Raising a lower bound with T1 and T2 operators, a few at a time: one C=C bond of 1,4-pentadiene with its C4–C5 bond stretched to 1.75 Å

1,4-pentadiene (C₅H₈, SMILES C=CCC=C, with its heavy atoms numbered from the left), with its C4–C5 bond stretched from 1.32 to 1.75 Å. We keep 4 electrons in 4 atom-centred combinations of RHF/6-31G* orbitals, and freeze the other 34. They are 1 = sp(C4→C5), 2 = sp(C5→C4), 3 = p(C4), 4 = p(C5).

Let a_p and b_p remove an up and a down electron from orbital p, and E_pq = a_p†a_q + b_p†b_q. Then H = Σ h_pq E_pq + ½ Σ (pq|rs) (E_pq E_rs − δ_qr E_ps) is defined by these rounded integrals, with h_pq = h_qp and (pq|rs) = (qp|rs) = (rs|pq). Any others are set to zero. That can drop small repulsion integrals, apart from their mean field, which we add to h. With that and the rounding, this H is only a model of the active space. Energies are in millihartree.
h11 = −1754, h22 = −1746, h33 = −1465, h44 = −1470, h12 = −318, h13 = −1, h34 = −55
(11|11) = 765, (11|22) = 443, (11|33) = 578, (11|44) = 335, (22|22) = 746, (22|33) = 336, (22|44) = 558, (33|33) = 582, (33|44) = 278, (44|44) = 558
(12|12) = 12, (13|13) = 63, (14|14) = 2, (23|23) = 2, (24|24) = 58, (34|34) = 5
(11|12) = 4, (11|34) = −13, (22|12) = 5, (22|34) = −11, (33|12) = −6, (33|34) = −16, (44|12) = −5, (44|34) = −14
(12|34) = 5, (13|14) = 4, (13|23) = 3, (13|24) = 15, (14|23) = 2, (14|24) = 3, (23|24) = 4

E₀ is the lowest energy of this finite-basis H for N↑ = 2 up and N↓ = 2 down electrons. Write u_p = a_p†a_p and d_p = b_p†b_p for the occupations. ⟨H⟩ is linear in the moments, the expectation values of normal-ordered products, which make up the reduced density matrices (RDMs). As H is real, we can take the state to be real, so that a product and its adjoint have the same moment. We also average every state over exchanging up and down, so that ⟨d1⟩ = ⟨u1⟩ and so on. Minimizing ⟨H⟩ over all values of the moments that meet a chosen set of necessary conditions is a semidefinite program, and gives a lower bound (the variational 2-RDM method, or bootstrap).

The N-representability conditions that we impose are:
- Sum rules: ⟨(N↑ − 2)X⟩ = ⟨(N↓ − 2)X⟩ = 0, where X is 1, a_p†a_q or b_p†b_q.
- The square O†O has ⟨O†O⟩ ≥ 0 for every real combination O of the operators in a chosen basis, so that their moment matrix ⟨A†B⟩ is positive semidefinite. It has a block for each way of changing N↑ and N↓, up to exchanging them: a†a (with b†b and 1), a†b, aa, ba, a†a†, a†b†, a and a†. Complete blocks give the P (pair), Q (hole pair) and G (particle–hole) conditions.

For a cubic operator O, the three-body terms cancel in the anticommutator {O†, O} = O†O + OO†, which we take as its square. So ⟨{O†, O}⟩ ≥ 0 is one more condition on the same moments (Erdahl). Cubic operators in the basis get blocks of their own, with entries ⟨{A†, B}⟩. The blocks are a†aa (with b†ba) and b†aa, which if complete give the T2 condition, and aaa and baa, which give T1. As in the T2′ condition, block a†aa can also take linear operators L′ and L″, through ⟨(O + L′)†(O + L′) + (O + L″)(O + L″)†⟩ ≥ 0.

This H is small enough to diagonalize, so we do that first. To make a trial state, we take the main kets of the exact lowest state, and optimize and round their amplitudes. This trial state, which we don't normalize, gives an upper bound. In its kets, pq creates the singlet pair a_p†b_q† + a_q†b_p†, and pp creates a_p†b_p†.
ψ = 200|12 34⟩ + 149|22 34⟩ + 145|11 34⟩ + 127|11 44⟩ + 109|12 44⟩ + 109|22 33⟩ + 93|12 33⟩ + 60|22 44⟩ + 51|11 33⟩ + 26|13 24⟩ − 12|11 22⟩ − 8|33 44⟩
Its energy is U ≈ −4585.740, and its correlation energy, counted from the determinant of its most occupied natural orbitals, is 87. The orbitals hold 1.00, 1.00, 0.96 and 1.04 electrons. By the gap we mean U minus the lower bound, and by a gain or loss a rise or fall of the lower bound. We also use E₀ to judge our progress and decide when to stop.

We start with every linear and quadratic operator in the basis. The bound is then −4589.27.

At each step we look for single operators or small groups that would rule out the current minimizer, and shortlist them, mainly by cheap estimates that use ψ. We try each candidate by solving again, and keep the one that raises the bound most per operator. Those that we show or work through are picked afterwards: the winner, and a sample that favours large gains and violations. Choices are made before rounding, and ties or very near ties are broken arbitrarily. Gains, losses and computed bounds follow from the rounded gaps, so a very small gain or loss shows as zero. Moments, matrix entries, weights and other diagnostics are each rounded from unrounded values, so they can disagree in the last digits, or show as zero when small. Numbers are computed in floating point unless they are called proved. Proved bounds are rounded outwards, and the windows between them come from the printed numbers, as do percentages. By the minimizer we mean the optimal moments, taken near their analytic centre if they aren't unique.

The dual solution is a certificate: it writes ⟨H⟩ as the bound plus nonnegative terms, such as weighted squares. A term's slack is its value in ψ, so the slacks add up to the gap and show where the bound, or ψ, falls short. In a tight certificate, an operator's square can therefore have a large weight only if the operator nearly annihilates ψ. A certificate's split into squares isn't unique, so squares that we quote in different places can come from different splits. If a square averages to −v at the minimizer, forcing it up to zero should raise the bound by about kv²/2, where k is its stiffness. A new operator often gains more than that, since it allows other squares too. One extra solve gives the stiffness of every square: 1/k = gᵀ(∇²Φ)⁻¹g, where g is the gradient of that average with respect to the independent moments, and Φ = −μ Σ log det is the interior-point solver's barrier, summed over the blocks and scalar inequalities, at the central path's point with μ = gap/200.

Step 1. The gap is 3.53. We try 22 candidates, and show 7.
Slack in each block or other part of the certificate, leaving out any that rounds to zero: a†a 2.70, a†b 0.35, aa 0.14, ba 0.05, a†a† 0.14, a†b† 0.15.
add | lowest eigenvector of the enlarged matrix | eigenvalue −v | eigenvector's square in ψ | k | kv²/2 | gain
a1†a4a3, b1†b4a4, b2†b3a3, b2†b4a4 | 0.8 a1†a4a3 − 0.4 b2†b3a3 + 0.4 b2†b4a4 + 0.07 b1†b4a4 | −0.0038 | 0.00087 | 90000 | 0.65 | 0.48
a1†a4a3, b2†b3a3, b2†b4a4 | 0.8 a1†a4a3 − 0.4 b2†b3a3 + 0.4 b2†b4a4 | −0.0034 | 0.0012 | 85000 | 0.49 | 0.40
b1†a2a1, b1†a4a3, b3†a4a1, b4†a3a1 | 0.7 b1†a2a1 + 0.4 b4†a3a1 − 0.4 b1†a4a3 + 0.4 b3†a4a1 | −0.0041 | 0.00056 | 49000 | 0.41 | 0.79
b1†a2a1, b1†a4a3, b3†a4a1, b4†a3a1, b4†a3a2 | 0.7 b1†a2a1 + 0.4 b4†a3a1 − 0.4 b1†a4a3 + 0.4 b3†a4a1 + … | −0.0047 | 0.00013 | 51000 | 0.56 | 1.05
b1†a3a1, b4†a4a3 | b4†a4a3 − 0.09 b1†a3a1 | −0.0016 | 0.00093 | 120000 | 0.15 | 0.12
b1†a3a2, b2†a3a1, b3†a2a1, b3†a4a3 | 0.8 b3†a4a3 − 0.4 b3†a2a1 − 0.3 b2†a3a1 − 0.3 b1†a3a2 | −0.0033 | 0.00010 | 58000 | 0.32 | 0.77
b3a3a2, b4a4a2, b1a4a3 | 0.8 b1a4a3 − 0.4 b4a4a2 + 0.4 b3a3a2 | −0.0034 | 0.00048 | 86000 | 0.50 | 0.40
We keep b1†a2a1, b1†a4a3, b3†a4a1, b4†a3a1 and b4†a3a2. The new certificate has b3†a4a1 in the square of b1†a2a1 + 0.4 b4†a3a1 − 0.39 b1†a4a3 + 0.39 b3†a4a1 + …, with weight 304, and its cross terms with b3†a4a1 supply 91 of the coefficient 126 of ⟨a1†b1†b3a3⟩ in ⟨H⟩.

Step 2. The gap is 2.480. We try 23 candidates, and show 10.
Terms with most slack, taking at most one from each block: the square of u2 + d2 + 0.83 u4 − 1.82 + … with weight 282 has 0.8; the square of a1†b2† − a2†b1† + 0.6 a3†b4† − 0.6 a4†b3† with weight 62 has 0.17.
(a) The minimizer has ⟨u3d4⟩ = 0.379 (0.374 in ψ) and ⟨a2†b2†b3a3⟩ = 0.001 (−0.004 in ψ; coefficient 4 in ⟨H⟩, counting every term with this moment). For A = b4†a3a2, B = b2†a4a3, C = b3†a4a2 and D = b3†a3a1,
⟨{A†, A}⟩ = ⟨u4⟩ + ⟨u2u3⟩ − ⟨u2d4⟩ − ⟨u3d4⟩ = 0.1576
⟨{A†, B}⟩ = ⟨a2†b2†b4a4⟩ = −0.0087, ⟨{B†, B}⟩ = ⟨u2⟩ − ⟨u2d3⟩ − ⟨u2d4⟩ + ⟨u3u4⟩ = 0.0003
⟨{A†, C}⟩ = −⟨a3†b3†b4a4⟩ = −0.1073, ⟨{B†, C}⟩ = −⟨a2†b2†b3a3⟩ = −0.0006, ⟨{C†, C}⟩ = ⟨u3⟩ + ⟨u2u4⟩ − ⟨u2d3⟩ − ⟨u3d4⟩ = 0.082
⟨{A†, D}⟩ = −⟨a1†b4†b3a2⟩ = −0.2554, ⟨{B†, D}⟩ = ⟨a1†b2†b3a4⟩ = 0.012, ⟨{C†, D}⟩ = ⟨a1†a3†a4a2⟩ = 0.163, ⟨{D†, D}⟩ = ⟨u3⟩ + ⟨u1u3⟩ − ⟨u1d3⟩ − ⟨u3d3⟩ = 0.410
So O = A + 0.9B + 0.5C + 0.4D has ⟨{O†, O}⟩ = −0.010, against 0.0019 in ψ.
Adding b2†a4a3, b3†a3a1 and b3†a4a2 would give the enlarged matrix the lowest eigenvalue −0.0053, whose eigenvector's square has stiffness 63000, which suggests a gain of 0.88. They gain 0.988, and separately they gain 0.009, 0.251 and 0.007.
(b) The minimizer has ⟨u3d4⟩ = 0.379 (0.374 in ψ) and ⟨a1†b4†b3a2⟩ = 0.2554 (0.2532 in ψ; coefficient 20 in ⟨H⟩). For A = b3†a4a1, B = b4†a4a2 and C = b4†a3a1,
⟨{A†, A}⟩ = ⟨u3⟩ + ⟨u1u4⟩ − ⟨u1d3⟩ − ⟨u3d4⟩ = 0.1576
⟨{A†, B}⟩ = −⟨a1†b4†b3a2⟩ = −0.2554, ⟨{B†, B}⟩ = ⟨u4⟩ + ⟨u2u4⟩ − ⟨u2d4⟩ − ⟨u4d4⟩ = 0.410
⟨{A†, C}⟩ = −⟨a3†b3†b4a4⟩ = −0.1073, ⟨{B†, C}⟩ = ⟨a1†a3†a4a2⟩ = 0.163, ⟨{C†, C}⟩ = ⟨u4⟩ + ⟨u1u3⟩ − ⟨u1d4⟩ − ⟨u3d4⟩ = 0.082
So O = A + 0.5B + 0.3C has ⟨{O†, O}⟩ = −0.0034, against 0.0014 in ψ.
Adding b4†a4a2 would give eigenvalue −0.0037 and stiffness 130000, so we expect 0.89. It gains 0.531.
Gains from other candidates: b1†b4a3, b2†b3a3 and b2†b4a4 → 0.096; b2†a2a1 → 0.016; b2†a4a3, b3†a4a2 and b4†a4a1 → 0.570; b3†a3a1 → 0.251; b3†a4a2 → 0.007; b4†a4a1 → 0.095; b2a2a1, b3a3a1 and b4a4a1 → 0.263; b2a3a1, b1a4a1 and b2a4a2 → 0.346.
We keep b4†a4a2, which takes two electrons from sp(C5→C4) and p(C5) and puts one into p(C5). To see why b3†a4a1 and b4†a4a2 go together, note that b3†a4a1|11 44⟩ = −b4†a4a2|12 34⟩. These kets have amplitudes 127 and 200 in ψ, so they cancel in b3†a4a1 + 0.64 b4†a4a2. Its square averages to 0.0018 in ψ, against 0.16 for b3†a4a1 alone. The new certificate has b4†a4a2 in the square of b3†a4a1 + 0.51 b4†a4a2 + 0.29 b4†a3a1 + 0.1 b4†a3a2 + …, with weight 148, and its cross terms with b4†a4a2 supply −14 of the coefficient −56 of ⟨d4a3†a4⟩ in ⟨H⟩.

Step 3. The gap is 1.949. We try 22 candidates, and show 8.
(a) The minimizer has ⟨a2†b2†b3a3⟩ = 0.001 (−0.004 in ψ; coefficient 4 in ⟨H⟩) and ⟨u2d3⟩ = 0.2770 (0.2745 in ψ). For A = b2†a4a3, B = b3†a4a2 and C = b4†a3a2,
⟨{A†, A}⟩ = ⟨u2⟩ − ⟨u2d3⟩ − ⟨u2d4⟩ + ⟨u3u4⟩ = −0.0003
⟨{A†, B}⟩ = −⟨a2†b2†b3a3⟩ = −0.0007, ⟨{B†, B}⟩ = ⟨u3⟩ + ⟨u2u4⟩ − ⟨u2d3⟩ − ⟨u3d4⟩ = 0.084
⟨{A†, C}⟩ = ⟨a2†b2†b4a4⟩ = −0.010, ⟨{B†, C}⟩ = −⟨a3†b3†b4a4⟩ = −0.107, ⟨{C†, C}⟩ = ⟨u4⟩ + ⟨u2u3⟩ − ⟨u2d4⟩ − ⟨u3d4⟩ = 0.158
So O = A + 0.4B + 0.3C has ⟨{O†, O}⟩ = −0.0049, against 0.0010 in ψ.
Adding b2†a4a3 and b3†a4a2 would give eigenvalue −0.0043 and stiffness 49000, so we expect 0.45. They gain 0.530, and separately they gain 0.205 and 0.010.
(b) The minimizer has ⟨u2d3⟩ = 0.2770 (0.2745 in ψ). For A = b2†a4a3 and B = b4†a3a2,
⟨{A†, A}⟩ = ⟨u2⟩ − ⟨u2d3⟩ − ⟨u2d4⟩ + ⟨u3u4⟩ = −0.0003
⟨{A†, B}⟩ = ⟨a2†b2†b4a4⟩ = −0.010, ⟨{B†, B}⟩ = ⟨u4⟩ + ⟨u2u3⟩ − ⟨u2d4⟩ − ⟨u3d4⟩ = 0.16
So O = A + 0.06B has ⟨{O†, O}⟩ = −0.00092, against 0.00031 in ψ.
Adding b2†a4a3 would give eigenvalue −0.0011 and stiffness 120000, so we expect 0.073. It gains 0.205.
(c) The minimizer has ⟨u2d2⟩ = 0.1943 (0.1976 in ψ) and ⟨a2†b2†b3a3⟩ = 0.001 (−0.004 in ψ; coefficient 4 in ⟨H⟩). For A = b2a2a1, B = b3a3a1 and C = b3a4a2,
⟨{A†, A}⟩ = 1 − ⟨u1⟩ − 2⟨u2⟩ + ⟨u1u2⟩ + ⟨u1d2⟩ + ⟨u2d2⟩ = −0.0003
⟨{A†, B}⟩ = ⟨a2†b2†b3a3⟩ = 0.0007, ⟨{B†, B}⟩ = 1 − ⟨u1⟩ − 2⟨u3⟩ + ⟨u1u3⟩ + ⟨u1d3⟩ + ⟨u3d3⟩ = 0.084
⟨{A†, C}⟩ = −⟨a1†b2†b3a4⟩ = −0.013, ⟨{B†, C}⟩ = ⟨a1†a3†a4a2⟩ = 0.167, ⟨{C†, C}⟩ = 1 − ⟨u2⟩ − ⟨u3⟩ − ⟨u4⟩ + ⟨u2u4⟩ + ⟨u2d3⟩ + ⟨u3d4⟩ = 0.41
So O = A − 0.3B + 0.15C has ⟨{O†, O}⟩ = −0.0029, against 0.00057 in ψ.
Adding b2a2a1, b3a3a1 and b3a4a2 would give eigenvalue −0.0025 and stiffness 140000, so we expect 0.44. They gain 0.454, and separately they gain 0.022, 0.000 and 0.000.
Gains from other candidates: b1†a4a1, b2†a3a1 and b2†a4a2 → 0.425; b2†a4a3, b3†a3a1 and b3†a4a2 → 0.566; b3†a3a1 → 0.011; b3†a3a2 → 0.178; b2a2a1 → 0.022.
We keep b2†a4a3 and b3†a4a2.

Step 4. The gap is 1.419. We try 23 candidates, and show 7.
Slack by part: a†a 0.94, a†b 0.07, ba 0.15, a†b† 0.20, b†aa 0.06.
(a) The minimizer has ⟨a1†a3†a4a2⟩ = 0.166 (0.171 in ψ; coefficient 12 in ⟨H⟩) and ⟨a3†b4†b3a4⟩ = 0.3737 (0.3713 in ψ; coefficient 10 in ⟨H⟩). For A = b3†a3a2, B = b1†a2a1, C = b4†a3a1 and D = b4†a4a2,
⟨{A†, A}⟩ = ⟨u3⟩ + ⟨u2u3⟩ − ⟨u2d3⟩ − ⟨u3d3⟩ = 0.3420
⟨{A†, B}⟩ = ⟨a1†b3†b1a3⟩ = −0.0310, ⟨{B†, B}⟩ = ⟨u1⟩ + ⟨u1u2⟩ − ⟨u1d1⟩ − ⟨u1d2⟩ = 0.0036
⟨{A†, C}⟩ = −⟨a1†b3†b4a2⟩ = −0.1591, ⟨{B†, C}⟩ = −⟨a1†b3†b2a4⟩ = 0.0094, ⟨{C†, C}⟩ = ⟨u4⟩ + ⟨u1u3⟩ − ⟨u1d4⟩ − ⟨u3d4⟩ = 0.085
⟨{A†, D}⟩ = −⟨a3†b4†b3a4⟩ = −0.3737, ⟨{B†, D}⟩ = ⟨a1†b4†b1a4⟩ = 0.0331, ⟨{C†, D}⟩ = ⟨a1†a3†a4a2⟩ = 0.1659, ⟨{D†, D}⟩ = ⟨u4⟩ + ⟨u2u4⟩ − ⟨u2d4⟩ − ⟨u4d4⟩ = 0.409
So O = A + 0.9B + 0.6C + 0.6D has ⟨{O†, O}⟩ = −0.0071, against 0.00032 in ψ.
Adding b3†a3a2 would give eigenvalue −0.0030 and stiffness 36000, so we expect 0.16. It gains 0.218.
(b) The minimizer has ⟨a1†b2†b1a2⟩ = 0.2995 (0.2966 in ψ; coefficient 24 in ⟨H⟩) and ⟨u1d3⟩ = 0.2060 (0.2081 in ψ). For A = b1a3a2, B = b2a3a1 and C = b2a4a2,
⟨{A†, A}⟩ = 1 − ⟨u1⟩ − ⟨u2⟩ − ⟨u3⟩ + ⟨u1d2⟩ + ⟨u1d3⟩ + ⟨u2u3⟩ = 0.2675
⟨{A†, B}⟩ = ⟨a1†b2†b1a2⟩ = 0.2995, ⟨{B†, B}⟩ = 1 − ⟨u1⟩ − ⟨u2⟩ − ⟨u3⟩ + ⟨u1u3⟩ + ⟨u1d2⟩ + ⟨u2d3⟩ = 0.3347
⟨{A†, C}⟩ = ⟨a1†b3†b4a2⟩ = 0.1591, ⟨{B†, C}⟩ = ⟨a1†a3†a4a2⟩ = 0.1659, ⟨{C†, C}⟩ = 1 − 2⟨u2⟩ − ⟨u4⟩ + ⟨u2u4⟩ + ⟨u2d2⟩ + ⟨u2d4⟩ = 0.16
So O = A − 0.8B − 0.14C has ⟨{O†, O}⟩ = −0.0017, against 0.00028 in ψ.
Adding b2a3a1, b1a3a2 and b2a4a2 would give eigenvalue −0.0011 and stiffness 210000, so we expect 0.13. They gain 0.166, though none of them helps alone.
Gains from other candidates: b2†a2a1 → 0.020; b3†a3a1 → 0.036; b4†a4a1 → 0.024; b4a2a1, b2a4a1 and b2a3a2 → 0.066; b2a3a1 and b1a3a2 → 0.015.
We keep b3†a3a2, which takes two electrons from sp(C5→C4) and p(C4) and puts one into p(C4).

Step 5. The gap is 1.201. We try 24 candidates, and show 5.
Terms with most slack: the square of u2 + d2 + 0.73 u4 − 1.36 + … with weight 233 has 0.59; the square of b3a1 + b1a3 + 0.99 b4a2 + 0.99 b2a4 + … with weight 23 has 0.12.
Gains from some candidates: b2†a4a2 → 0.009; b3†a3a1 → 0.048; b4†a2a1 → 0.001; b4†a4a1 → 0.021; b4a2a1 and b4a4a3 → 0.002.
A larger group can help where its members can't. So when progress is slow, we may also add many of a block's operators at once, and repeatedly drop those that the certificate needs least. Of the groups along the way that are small enough for one step (never over 14) and keep over 15% of the gain that the pruning starts with, we take the one that gains most per operator. Blocks that are hardly violated or lack fewer than four operators are left out. A dash means that the operators added gain too little to be worth pruning, or that pruning left no such group. In block a†aa the pruning starts from only 64 of the missing operators.
block | lowest eigenvalue if complete | missing operators | gain from all | group left by pruning | its gain | per operator
a†aa | −0.0049 | 96 | 0.957 | – | – | –
b†aa | −0.0023 | 15 | 0.231 | b1†a3a1, b1†a4a1, b1†a3a2, b1†a4a2, b2†a4a1, b2†a3a2, b2†a4a2, b3†a3a1, b4†a4a3 | 0.188 | 0.021
baa | −0.0023 | 24 | 0.231 | b3a2a1, b4a2a1, b1a3a1, b2a3a1, b1a4a1, b2a4a1, b1a3a2, b2a3a2, b4a3a2, b1a4a2 | 0.153 | 0.015
We keep b3†a3a1, which takes two electrons from sp(C4→C5) and p(C4) and puts one into p(C4).

Step 6. The gap is 1.153. We try 25 candidates, and show 4.
Gains from some candidates: b1†a4a2 → 0.011; b4†a2a1 → 0.002; b3a2a1, b2a3a1 and b1a3a2 → 0.019; b1a3a1, b2a4a1 and b1a4a2 → 0.021.
We again add many operators at once and prune them. In block a†aa the pruning starts from only 64 of the missing operators.
block | lowest eigenvalue if complete | missing operators | gain from all | group left by pruning | its gain | per operator
a†aa | −0.0030 | 96 | 0.909 | – | – | –
b†aa | −0.0010 | 14 | 0.183 | b1†a3a1, b1†a4a1, b1†a3a2, b1†a4a2, b2†a4a1, b2†a3a2, b2†a4a2, b4†a4a3 | 0.140 | 0.018
baa | −0.0010 | 24 | 0.183 | b4a2a1, b1a3a1, b2a3a1, b1a4a1, b2a4a1, b1a3a2, b2a3a2, b1a4a2 | 0.113 | 0.014
We keep b1†a3a1, b1†a4a1, b1†a3a2, b1†a4a2, b2†a4a1, b2†a3a2, b2†a4a2 and b4†a4a3.

With 18 operators added, the bound is −4586.753 and the gap is 1.013. We stop here, after trying two more steps and undoing them, because they gain little per operator. The first one's best candidate, b2†a3a1, would gain only 0.012. Adding many operators at once and pruning them gives no better small group.

To judge what completing one block would gain, we can add up kv²/2 over the negative eigenvectors that it would have at the last minimizer:
block | lowest eigenvalue | Σ kv²/2 | gain
a†aa | −0.0023 | 1.7 | 0.769
b†aa | −0.00037 | 0.017 | 0.043
aaa | 0 | 0 | 0.000
baa | −0.00037 | 0.017 | 0.043
Completing every cubic block would leave a gap of 0.244.

The sum-of-squares certificate for the conditions that we chose, rounded to rational numbers and verified in exact arithmetic, proves E₀ ≥ −4586.753. These are some of its main squares:
weight | operator | slack
226 | d2 + 0.99 u2 + 0.74 d4 − 1.36 + … | 0.57
270 | b4†a4a3 − 0.53 b2†a4a1 − 0.26 b1†a4a2 − 0.21 b1†a3a1 + … | 0.002
264 | b1†a2a1 + 0.52 b3†a4a1 + 0.51 b4†a3a1 − 0.26 b2†a4a3 + … | 0.02
255 | b1†a4a1 + 0.78 b2†a4a2 + 0.3 b2†a3a2 + 0.22 b1†a3a1 + … | 0.001
124 | b2†a4a3 − 0.39 b3†a4a1 + 0.39 b3†a3a2 + 0.18 b3†a4a2 + … | 0.001
51 | b4†a3a2 + 0.55 b3†a3a1 − 0.54 b4†a4a2 − 0.53 b3†a4a1 + … | 0.01
Note that b1†a4a1|12 34⟩ = −b2†a4a2|12 34⟩ and b1†a4a1|13 24⟩ = b2†a4a2|12 34⟩. In ψ, |12 34⟩ and |13 24⟩ have amplitudes 200 and 26, so they cancel in b1†a4a1 + 0.87 b2†a4a2. Its square averages to 0.0011 in ψ, against 0.27 for b1†a4a1 alone.
Note that b3†a4a1|11 44⟩ = b3†a3a2|12 34⟩. These kets have amplitudes 127 and 200 in ψ, so they cancel in b3†a4a1 − 0.64 b3†a3a2. Its square averages to 0.0014 in ψ, against 0.16 for b3†a4a1 alone.
Note that (b4†a3a2)†|11 44⟩ = −(b3†a3a1)†|12 34⟩. These kets have amplitudes 127 and 200 in ψ, so they cancel in the adjoint of b4†a3a2 + 0.64 b3†a3a1. Its square averages to 0.0018 in ψ, against 0.16 for b4†a3a2 alone.

With the trial state, we have proved −4586.753 ≤ E₀ ≤ −4585.739, a window of 1.014, or 1.2% of ψ's correlation energy. Our earlier diagonalization gave E₀ ≈ −4585.744, so the lower bound is off by 1.009 and the upper by 0.005.